Raising a lower bound one Pauli string at a time: two C–H σ bonds and one C–Se σ bond of methaneselenol with its C–H5 bond stretched to 1.65 Å

Methaneselenol (CH₄Se, SMILES C[SeH]), with its C–H5 bond stretched from 1.09 to 1.65 Å. Bond lengths in Å: C–Se 1.96; C–H4 1.09. We keep 6 electrons in 6 localized RHF/def2-SVP orbitals, and freeze the other 38. Filled in the mean field: 1 = σ(C–H4), 2 = σ(C–Se), 3 = σ(C–H5). Empty: 4 = σ*(C–H5), 5 = σ*(C–Se), 6 = σ*(C–H4).

We keep only the states in which each of the orbital pairs (1, 6), (2, 5) and (3, 4) holds one up and one down electron. Each electron is then a qubit, which is 0 in the first orbital of its pair and 1 in the second. Qubits 1, 2 and 3 are the pairs' up electrons, and 4, 5 and 6 their down electrons. Leaving out states can only raise the energy, so a lower bound for these qubits is not one for the whole active space. In Pauli strings, with rounded coefficients in millihartree and without its constant or any very small terms, H is defined as the average of this sum and its image under the exchange of qubits 1 ↔ 4, 2 ↔ 5 and 3 ↔ 6:
21 X1 − 856 Z1 + 35 X2 − 595 Z2 + 19 X3 − 379 Z3 + 64 X1X2 − 3 Z1X2 + 58 X1X3 − 11 X1Z3 − 3 Z1X3 + 151 X1X4 + 14 X1Z4 + 16 Z1Z4 + 89 X1X5 − 4 X1Z5 − 4 Z1X5 + 83 X1X6 − 18 X1Z6 + 74 X2X3 − 12 X2Z3 − 2 Y2Y3 + 121 X2X5 + 16 Z2Z5 + 96 X2X6 − 17 X2Z6 + 2 Z2Z6 + 157 X3X6 − 12 X3Z6 + 10 Z3Z6

E₀ is the lowest eigenvalue of this H. Its energy is linear in the moments, the expectation values of Pauli strings. As H is real, we can take the state to be real, so that strings with an odd number of Y's have moment zero. We also average the state over the exchange, so that a string and its image have the same moment. Minimizing ⟨H⟩ over all values of the moments that meet a chosen set of necessary conditions is a semidefinite program, and gives a lower bound (the moment or sum-of-squares hierarchy, or bootstrap).

The conditions that we impose are:
- Box bounds: every moment is within ±1.
- The square O†O has ⟨O†O⟩ ≥ 0 for every real combination O of the operators in a chosen basis, so that their moment matrix ⟨A†B⟩ is positive semidefinite. The basis can hold 1 and any string on one or two qubits, times i if it has an odd number of Y's. Products follow from X² = Y² = Z² = 1, XY = iZ, YZ = iX and ZX = iY. A moment enters the program when it first appears in H or in a condition, so a larger basis can bring new unknowns. So we test a candidate on the known part of its matrix, leaving out the operators whose products with it are new moments.

This H is small enough to diagonalize, so we do that first. To make a trial state, we take the main kets of the exact lowest state, and optimize and round their amplitudes. This trial state, which we don't normalize, gives an upper bound. Its kets give the qubits in order, with Z = 1 on 0 and Z = −1 on 1.
ψ = 100|000000⟩ − 19|001001⟩ − 10|010010⟩ − 9|100100⟩ − 3|010100⟩ − 3|001100⟩ − 3|100010⟩ − 3|001010⟩ − 3|100001⟩ − 3|010001⟩ + 2|101101⟩ + 2|011011⟩ − |011000⟩ + |110110⟩ − |000011⟩
Its energy is U ≈ −1849.124, and its correlation energy, counted from its first ket, is 63. By the gap we mean U minus the lower bound, and by a gain or loss a rise or fall of the lower bound. We also use E₀ to judge our progress and decide when to stop.

We start with these operators in the basis:
Basis: 1, Z1, X2, Z2, Z3, Z4, X5, Z5, Z6, X1X2, X1X3, X1X4, X1X5, X1X6, X2X3, X2X4, X2X5, X2X6, X3X4, X3X5, X3X6, X4X5, X4X6, X5X6
The bound is then −1937.4.

At each step we look for single operators or small groups that would rule out the current minimizer, and shortlist them, mainly by cheap estimates that use ψ. We try each candidate by solving again, and keep the one that raises the bound most per operator. Those that we show or work through are picked afterwards: the winner, and a sample that favours large gains and violations. Choices are made before rounding, and ties or very near ties are broken arbitrarily. Gains, losses and computed bounds follow from the rounded gaps, so a very small gain or loss shows as zero. Moments, matrix entries, weights and other diagnostics are each rounded from unrounded values, so they can disagree in the last digits, or show as zero when small. Numbers are computed in floating point unless they are called proved. Proved bounds are rounded outwards, and the windows between them come from the printed numbers, as do percentages. By the minimizer we mean the optimal moments, taken near their analytic centre if they aren't unique.

The dual solution is a certificate: it writes ⟨H⟩ as the bound plus nonnegative terms, such as weighted squares. A term's slack is its value in ψ, so the slacks add up to the gap and show where the bound, or ψ, falls short. In a tight certificate, an operator's square can therefore have a large weight only if the operator nearly annihilates ψ. A certificate's split into squares isn't unique, so squares that we quote in different places can come from different splits. In tables, O combines the new operators, and perhaps some already in the basis, so that its square has a negative average at the minimizer.

Step 1. The gap is 88.3. We try 29 candidates, and show 9.
The off-diagonal moments that lower the minimizer's energy most, relative to ψ, are ⟨X1Z6⟩ = 1 (0.00 in ψ; coefficient −18 in ⟨H⟩, counting every term with this moment), ⟨X1Z4⟩ = −1 (0.00 in ψ; coefficient 14 in ⟨H⟩) and ⟨X3Z6⟩ = 1 (0.00 in ψ; coefficient −12 in ⟨H⟩).
add | O | ⟨O†O⟩ | in ψ | gain
X1 | X1 + Z4 − Z5 | −2.9 | 1.1 | 49.2
X4 | Z1 − Z2 + X4 | −2.9 | 1.1 | 49.2
Z1Z3, Z1X4 | Z1Z3 − Z1X4 − 1 | −2.8 | 1.2 | 34.9
X2Z3 | X2Z3 − 0.8 X2 − 0.7 X1X2 − 0.7 X2X4 | −3.0 | 1.0 | 53.7
X2Z6 | X2Z6 − 0.8 X2 − 0.7 X1X2 − 0.7 X2X4 | −3.0 | 1.0 | 53.3
Z3X4 | Z3X4 + 0.7 Z3 − 0.6 X1X4 − 0.9 | −2.4 | 1.4 | 34.5
Z3X5 | Z3X5 − 0.8 X5 − 0.7 X1X5 − 0.7 X4X5 | −3.0 | 1.0 | 53.3
iY3Z6 | Z3 − 0.7 Z6 − 0.7 iY3Z6 | −0.80 | 0.59 | 11.4
X4Z6 | X4Z6 + 0.7 Z6 − 0.6 X1X4 − 0.9 | −2.4 | 1.4 | 28.2
We keep X2Z3. To see why X2Z3 and X2 go together, note that X2Z3|000000⟩ = X2|000000⟩. So this ket of ψ is annihilated by X2Z3 − X2. Its square averages to 0.15 in ψ, against 1.0 for X2Z3 alone. The new certificate has X2Z3 in the square of X2Z3 + 0.91 Z2 − 0.73 X2 − 0.27 X2X6 + …, with weight 22, and its cross terms with X2Z3 supply all of the coefficient −12 of ⟨X3Z6⟩ in ⟨H⟩.

Step 2. The gap is 34.6. We try 29 candidates, and show 7.
(a) The minimizer has ⟨X1Z4⟩ = −1 (0.00 in ψ; coefficient 14 in ⟨H⟩), ⟨X1Z5⟩ = 1 (0.00 in ψ; coefficient −4 in ⟨H⟩) and ⟨Z1Z2⟩ = 0.96. For O = Z1 − Z2 + X4,
⟨O†O⟩ = 3 − 2⟨Z1Z2⟩ + 2⟨X1Z4⟩ − 2⟨X1Z5⟩ = 3.00 − 1.92 − 2.00 − 2.00 = −2.92, against 1.1 in ψ.
Adding X4 would bring in the new moments ⟨X1Z2⟩, ⟨X1X3X4⟩ and ⟨X1X3X6⟩, and constrain ⟨X1Z4⟩ and ⟨X1Z5⟩, whose box-bound terms have slack 14.0 + 4.0 = 18.0. It gains 19.1.
(b) The minimizer has ⟨Z1X3⟩ = 1 (0.00 in ψ; coefficient −3 in ⟨H⟩), ⟨X1⟩ = 0.43, ⟨Z1⟩ = 0.98, ⟨X3⟩ = −0.15 and ⟨X1X6⟩ = −0.05. For O = X2Z4 − 0.7 X2 + 0.7 X1X2 − 0.6 X2X6,
⟨O†O⟩ = 2.34 − 1.4⟨Z1⟩ + 1.4⟨X1Z4⟩ − 1.2⟨Z1X3⟩ − 0.98⟨X1⟩ + 0.84⟨X3⟩ − 0.84⟨X1X6⟩ = 2.34 (diagonal) − 4.48 (cross terms) = −2.14, against 1.0 in ψ.
Adding X2Z4 would bring in 10 new moments, and constrain ⟨X1Z4⟩ and ⟨Z1X3⟩, whose box-bound terms have slack 14.0 + 3.0 = 17.0. It gains 15.7.
Gains from other candidates: X1 → 19.1; iY1Z4 → 13.3; Z3X5 → 0.1; Z4X5 → 15.8; Z4X6 → 3.7.
We keep X4. The new certificate has X4 in the square of Z1 − 0.42 Z4 − 0.29 Z2 + 0.1 X4 + …, with weight 68, and its cross terms with X4 supply all of the coefficient 14 of ⟨X1Z4⟩ in ⟨H⟩.

Step 3. The gap is 15.48. We try 30 candidates, and show 12.
(a) The minimizer has ⟨Z1X3⟩ = 1 (0.00 in ψ; coefficient −3 in ⟨H⟩), ⟨Z1⟩ = 0.98 and ⟨X3⟩ = −0.02. For O = iY4 + 0.7 X4 + 0.7 X4X6,
⟨O†O⟩ = 1.98 − 1.4⟨Z1⟩ − 1.4⟨Z1X3⟩ + 0.98⟨X3⟩ = 1.98 − 1.37 − 1.40 − 0.02 = −0.81, against 0.61 in ψ.
Adding iY4 would bring in the new moment ⟨Z1X6⟩. It gains 6.67.
(b) For O = Z4X5 − 0.7 X5 − 0.7 X5X6,
⟨O†O⟩ = 1.98 − 1.4⟨Z1⟩ − 1.4⟨Z1X3⟩ + 0.98⟨X3⟩ = 1.98 − 1.37 − 1.40 − 0.02 = −0.81, against 0.61 in ψ.
Adding Z4X5 would bring in 11 new moments. It gains 3.13.
Gains from other candidates: X1 → 0.37; X3 → 3.69; X6 → 3.68; iZ1Y3 → 2.89; Z1X5 → 3.13; iX2Y3 → 3.69; iY2X3 → 2.93; Z2X3 → 1.93; X2Z4 → 3.12; iY5X6 → 2.87.
We keep iY4. Note that iY4|000000⟩ = −X4|000000⟩. So this ket of ψ is annihilated by iY4 + X4. Its square averages to 0.039 in ψ, against 1.0 for iY4 alone. The new certificate has iY4 in the square of X4 + 0.99 iY4 + 0.06 X4X6 + 0.41 + …, with weight 25, and its cross terms with iY4 supply all of the coefficient −3 of ⟨Z1X3⟩ in ⟨H⟩.

If a square averages to −v at the minimizer, forcing it up to zero should raise the bound by about kv²/2, where k is its stiffness. A new operator often gains more than that, since it allows other squares too. One extra solve gives the stiffness of every square: 1/k = gᵀ(∇²Φ)⁻¹g, where g is the gradient of that average with respect to the independent moments, and Φ = −μ Σ log det is the interior-point solver's barrier, summed over the blocks and scalar inequalities, at the central path's point with μ = gap/200. These estimates can be a poor guide, so we leave them out at steps where box bounds account for much of the gap, and out of a step's table, or its set of worked examples, if that has an estimate far above the gap.

Step 4. The gap is 8.81. We try 30 candidates, and show 11.
(a) The minimizer has ⟨Y2Y3⟩ = 1 (0.04 in ψ; coefficient −2 in ⟨H⟩) and ⟨Z2Z5⟩ = 0.99. For O = Z2 − 0.7 Z5 + 0.7 iX2Y3,
⟨O†O⟩ = 1.98 − 1.4⟨Z2Z5⟩ − 1.4⟨Y2Y3⟩ = 1.98 − 1.39 − 1.40 = −0.81, against 0.54 in ψ.
Adding iX2Y3 would bring in the new moment ⟨Y1X5Y6⟩, and give the enlarged matrix the lowest eigenvalue −0.72, whose eigenvector's square has stiffness 84, which suggests a gain of 22, except that a gain can't exceed the gap. It gains 4.84.
(b) The minimizer has ⟨Z2⟩ = 0.98. For O = iY2X6 + 0.7 X2X6 − 0.7 iY3X6,
⟨O†O⟩ = 1.98 − 1.4⟨Z2⟩ − 1.4⟨Y2Y3⟩ = 1.98 − 1.37 − 1.40 = −0.79, against 0.56 in ψ.
Adding iY2X6 and iY3X6 would bring in 6 new moments, and give eigenvalue −0.63 and stiffness 67, so we expect 13, except that a gain can't exceed the gap. They gain 4.06, and separately they gain 0.15 and 1.85.
Gains from other candidates: X3 → 2.53; Y1Y2 → 0.85; iY2X3 → 2.17; Y2Y3 → 1.91; Z2Z3 → 1.81; Y2Y4 → 0.80; iZ3Y4 → 0.73; iX5Y6 → 2.24; iY5X6 → 2.17.
We keep iX2Y3. Note that iX2Y3|000000⟩ = −X2X3|000000⟩. So this ket of ψ is annihilated by iX2Y3 + X2X3. Its square averages to 0.15 in ψ, against 1.0 for iX2Y3 alone. The new certificate has iX2Y3 in the square of X2X3 + 0.92 iX2Y3 + 0.39 X2X6 − 0.15 X2Z3 + …, with weight 82.

Step 5. The gap is 3.97. We try 29 candidates, and show 8.
Terms with most slack, taking at most one from each block: the square of X4 + 0.98 iY4 − 0.55 Z4 + 0.74 + … with weight 25 has 1.9.
Off the diagonal, the energy is lowered most by ⟨X3X6⟩ = −0.381 (−0.364 in ψ; coefficient 157 in ⟨H⟩), ⟨X1X2⟩ = −0.011 (0.012 in ψ; coefficient 64 in ⟨H⟩), ⟨X1Z6⟩ = 0.07 (0.00 in ψ; coefficient −18 in ⟨H⟩) and ⟨X1X3⟩ = 0.005 (0.018 in ψ; coefficient 58 in ⟨H⟩).
add | lowest eigenvector of the enlarged matrix | eigenvalue −v | eigenvector's square in ψ | k | kv²/2 | gain
X1 | 0.7 X4 + 0.7 iY4 + 0.2 X1 − 0.1 X3X6 + … | −0.023 | 0.029 | 6900 | 1.8 | 1.28
X6, iZ3Y6 | 0.5 Z1 + 0.5 X6 + 0.5 iZ3Y6 − 0.4 Z4 + … | −0.049 | 0.014 | 110 | 0.13 | 0.38
iY1X2 | 0.7 X1X2 + 0.5 iY1X2 + 0.4 X4X5 + 0.2 X2X4 + … | −0.21 | 0.18 | 2.1 | 0.05 | 1.23
iX1Y4 | 0.7 X1X4 + 0.6 iX1Y4 + 0.3 X2X5 + 0.1 X2X6 + … | −0.23 | 0.19 | 1.7 | 0.04 | 0.21
iZ1Y4 | 0.8 X4 + 0.5 iZ1Y4 + 0.3 iY4 − 0.2 Z3 + … | −0.010 | 0.027 | 5700 | 0.29 | 0.31
Z3X4 | 0.4 Z4 − 0.3 X4 + 0.3 Z3X4 − 0.7 + … | −0.026 | 0.022 | 800 | 0.27 | 1.30
iY4X5 | 0.7 X4X5 + 0.5 iY4X5 + 0.4 X1X2 + 0.2 X1X5 + … | −0.21 | 0.18 | 2.0 | 0.04 | 0.19
iY5X6 | 0.6 iY5X6 + 0.5 X5X6 − 0.3 X1X2 − 0.3 X4X5 + … | −0.026 | 0.27 | 3.9 | <0.01 | 0.11
We keep Z3X4.

Step 6. The gap is 2.673. We try 29 candidates, and show 7.
Terms with most slack: the square of Z4 − 0.38 Z2 + 0.33 X2X3 − 0.7 + … with weight 111 has 0.9.
(a) The minimizer has ⟨Z1X3⟩ = 0.15 (0.00 in ψ; coefficient −3 in ⟨H⟩), ⟨Z1⟩ = 0.98 and ⟨X3⟩ = −0.01. For O = X4 + iY4 + X4X6 + iY4X6,
⟨O†O⟩ = 4 − 4⟨Z1⟩ + 4⟨X3⟩ − 4⟨Z1X3⟩ = 4.00 − 3.92 − 0.04 − 0.60 = −0.56, against 0.078 in ψ.
Adding iY4X6 would bring in the new moments ⟨Y1Y3⟩, ⟨Z1X3Z6⟩ and ⟨Y1X3X5Y6⟩, and give eigenvalue −0.15 and stiffness 62, so we expect 0.70. It gains 0.502.
(b) The minimizer has ⟨Z1X6⟩ = −0.09 (0.00 in ψ; coefficient 0 in ⟨H⟩) and ⟨Z1Z4⟩ = 0.988. For O = Z1 − Z4 + 0.2 X6,
⟨O†O⟩ = 2.04 − 2⟨Z1Z4⟩ + 0.4⟨Z1X6⟩ − 0.4⟨Z1X3⟩ = 2.040 − 1.976 − 0.036 − 0.060 = −0.032, against 0.054 in ψ.
Adding X6 would bring in the new moments ⟨Z2X3⟩ and ⟨Z2X6⟩, and give eigenvalue −0.028 and stiffness 310, so we expect 0.12. It gains 0.405.
Gains from other candidates: X6 and Z4X6 → 0.422; Z1X2 → 0.304; iX1Y4 → 0.154; iX4Y5 → 0.487; iY4X5 → 0.172.
We keep iY4X6. Note that iY4X6|000000⟩ = −X4X6|000000⟩. So this ket of ψ is annihilated by iY4X6 + X4X6. Its square averages to 0.039 in ψ, against 1.0 for iY4X6 alone. The new certificate has iY4X6 in the square of X4X6 + 0.99 iY4X6 + 0.17 X1X6 − 0.18 + …, with weight 44.

Step 7. The gap is 2.171. We try 29 candidates, and show 6.
Off the diagonal, the energy is lowered most by ⟨X1X2⟩ = −0.013 (0.012 in ψ; coefficient 64 in ⟨H⟩), ⟨X3X6⟩ = −0.371 (−0.364 in ψ; coefficient 157 in ⟨H⟩), ⟨X1X3⟩ = 0.002 (0.018 in ψ; coefficient 58 in ⟨H⟩) and ⟨X2Z6⟩ = 0.05 (0.00 in ψ; coefficient −17 in ⟨H⟩).
add | eigenvector | −v | in ψ | k | kv²/2 | gain
X1Z2 | 0.7 X4 + 0.7 iY4 + 0.2 X1Z2 − 0.1 + … | −0.024 | 0.020 | 320 | 0.092 | 0.113
iX1Y5 | 0.6 X1X5 + 0.5 iX1Y5 − 0.4 Z3X4 + 0.3 X4 + … | −0.16 | 0.077 | 1.9 | 0.024 | 0.199
iZ2Y5 | 0.6 Z3 − 0.5 X5 − 0.5 iZ2Y5 − 0.4 Z6 + … | −0.017 | 0.0053 | 1200 | 0.17 | 0.277
iX2Y6 | 0.6 X2X6 + 0.5 iX2Y6 + 0.4 Z5 − 0.2 X2Z3 + … | −0.011 | 0.0087 | 2000 | 0.12 | 0.271
X2Z6 | 0.7 X2Z6 − 0.5 X2Z3 + 0.3 Z6 − 0.2 X1X4 + … | −0.10 | 0.078 | 3.6 | 0.018 | 0.551
iX4Y5 | 0.7 X4X5 + 0.6 iX4Y5 − 0.3 Z3X4 + 0.2 X2X4 + … | −0.072 | 0.088 | 10 | 0.026 | 0.480
We keep X2Z6.

Step 8. The gap is 1.620. We try 29 candidates, and show 11.
Terms with most slack: the square of Z4 − 0.17 X1X4 − 0.06 X3X4 − 1.14 + … with weight 327 has 0.61.
(a) The minimizer has ⟨X1X2X4X5⟩ = −0.255 (0.04 in ψ; coefficient 0 in ⟨H⟩) and ⟨Z2⟩ = 0.977. For O = X4X5 + iX4Y5 + 0.3 X1X2,
⟨O†O⟩ = 2.09 − 2⟨Z2⟩ + 0.6⟨X1X2X4X5⟩ = 2.0900 − 1.9540 − 0.1530 = −0.0170, against 0.16 in ψ.
Adding iX4Y5 would bring in the new moments ⟨Y1Y2⟩ and ⟨X1Y2X5Y6⟩, and give eigenvalue −0.079 and stiffness 6.7, so we expect 0.021. It gains 0.217.
(b) The minimizer has ⟨Z1⟩ = 0.982, ⟨X1X4⟩ = −0.17 and ⟨X2X5⟩ = −0.19. For O = X1X2 + 0.9 iY1X2 + 0.3 X4X5 + 0.2 X2X4,
⟨O†O⟩ = 1.94 − 1.8⟨Z1⟩ + 0.6⟨X1X2X4X5⟩ + 0.4⟨X1X4⟩ + 0.12⟨X2X5⟩ = 1.940 − 1.768 − 0.153 − 0.068 − 0.023 = −0.072, against 0.10 in ψ.
Adding iY1X2 would bring in the new moments ⟨Y1Y2⟩, ⟨Y1X2Y4⟩ and ⟨Y1X2Y4X6⟩, and give eigenvalue −0.073 and stiffness 8.3, so we expect 0.022. It gains 0.222.
Gains from other candidates: iY1X4 → 0.098; iZ1Y4 → 0.052; X1Z5 → 0.129; iY1X5 → 0.190; Z2X4 → 0.098; Z2X5 → 0.092; Z2X6 and Z4X6 → 0.093; X4Z5 → 0.053; iY4X5 → 0.207.
We keep iY1X2. Note that iY1X2|000000⟩ = −X1X2|000000⟩. So this ket of ψ is annihilated by iY1X2 + X1X2. Its square averages to 0.039 in ψ, against 1.0 for iY1X2 alone. The new certificate has iY1X2 in the square of X1X2 + 0.99 iY1X2 + 0.17 Z1 − 0.3 + …, with weight 32, and its cross terms with iY1X2 supply 11 of the coefficient 64 of ⟨X1X2⟩ in ⟨H⟩.

With 8 operators added, the bound is −1850.522 and the gap is 1.398. We stop here, because little is left to gain in this way.

Putting every allowed operator into the basis would leave a gap of 1.081.

To see which of the first 7 choices still matter, we take each out of the final basis in turn:
operators | gain when added | loss if removed now
X2Z3 | 53.7 | 0.177
X4 | 19.1 | 6.04
iY4 | 6.67 | 0.411
iX2Y3 | 4.84 | 4.48
Z3X4 | 1.30 | 0.077
iY4X6 | 0.502 | 0.530
X2Z6 | 0.551 | 0.545

The sum-of-squares certificate for the conditions that we chose, rounded to rational numbers and verified in exact arithmetic, proves E₀ ≥ −1850.522. These are some of its main squares:
weight | operator | slack
298 | Z4 − 0.18 X1X4 − 0.06 X3X4 − 1.05 + … | 0.46
262 | Z2 − 0.21 X2X5 + 0.12 Z6 − 1.15 + … | 0.42
107 | Z3 − 0.43 X3X6 − 0.28 Z5 − 0.86 + … | 0.14
55 | Z1 − 0.17 X1X4 + 0.16 Z5 − 1.09 + … | 0.11
37 | X2X3 + 0.93 iX2Y3 + 0.36 X2X6 − 0.2 + … | 0.14
32 | X1X2 + 0.98 iY1X2 + 0.17 X2X4 − 0.07 X2Z3 + … | 0.05

With the trial state, we have proved −1850.522 ≤ E₀ ≤ −1849.123, a window of 1.399, or 2.2% of ψ's correlation energy. Our earlier diagonalization gave E₀ ≈ −1850.205, so the lower bound is off by 0.317 and the upper by 1.082.